The saturation field of the spin-½ Heisenberg dimer–plaquette chain

Each cell n ∈ ℤ has spins aₙ, bₙ, cₙ and dₙ of length ½ (ħ = 1), and

H = H₀ − h Sᶻ_total, with H₀ = Σₙ [−aₙ·bₙ − aₙ·cₙ − bₙ·dₙ − cₙ·dₙ + 2 bₙ·cₙ + 0.5 dₙ·aₙ₊₁].

Bracket h_sat, the least h at which the polarized state is a ground state.

Bounds are rounded outwards (lower ones down, upper ones up), sometimes with a tiny safety margin.

The polarized state has ⟨H₀⟩ = −4 × 1/4 + 2 × 1/4 + 0.5 × 1/4 = −0.375 per cell. A magnon (one spin lowered by a step) of momentum k costs an eigenvalue of h + T, where the Hermitian matrix T has

T_aa = 0.75, T_bb = 0, T_cc = 0, T_dd = 0.75, T_ab = −0.5, T_ac = −0.5, T_ad = 0.25 e^(−ik), T_bc = 1, T_bd = −0.5, T_cd = −0.5.

With u = cos k, det(h + T) = (h − 1)(h³ + 2.5h² + h + 0.25u − 0.25). The largest root in h is the same at every k (a flat band). Below it a magnon lowers the energy, so h_sat ≥ h₁ = 1.

For each spin let ν = ½ − Sᶻ and β = S⁺. Then, summing the quadratic form over sites, H = const + β†(h + T)β + V, with

V = Σₙ [−ν(aₙ)ν(bₙ) − ν(aₙ)ν(cₙ) − ν(bₙ)ν(dₙ) − ν(cₙ)ν(dₙ) + 2 ν(bₙ)ν(cₙ) + 0.5 ν(dₙ)ν(aₙ₊₁)].

Magnons attract through ν(aₙ)ν(bₙ), ν(aₙ)ν(cₙ), ν(bₙ)ν(dₙ) and ν(cₙ)ν(dₙ), so h₁ might not suffice.

From above, H is the sum of the translates of

K = −a₁·b₁ − a₁·c₁ − b₁·d₁ − c₁·d₁ + 2 b₁·c₁ + (1/2) d₁·a₂ − h[(1/2) (aᶻ₁ + aᶻ₂) + bᶻ₁ + cᶻ₁ + dᶻ₁],

whose polarized state lies below all its states with 1, 2, 3 and 4 magnons beyond h ≈ 1.00000, 0.907, 0.691 and 0.333 respectively (no larger number needs more than the highest of these), so h_sat ≤ 1.00001.

So 1 ≤ h_sat ≤ 1.00001, which is within 0.00001 of h₁.

With coupling g on dₙ·aₙ₊₁, and 2, 3 and 4 magnons kept within spans of only 32, 16 and 10 sites, which can understate or hide their binding:

g | h₁ | reached at | from 2 to 4 magnons | best upper bound on a₁…c₂
0.25 | 1 | every k | not needed | 1.0001
0.75 | 1 | every k | not needed | 1.0001
1 | 1 | every k | not needed | 1.0001
1.5 | 1 | every k | 1.1798 (N = 4) | 1.2501
2 | √2 ≈ 1.4142 | k = π | 1.4574 (N = 3) | 1.5001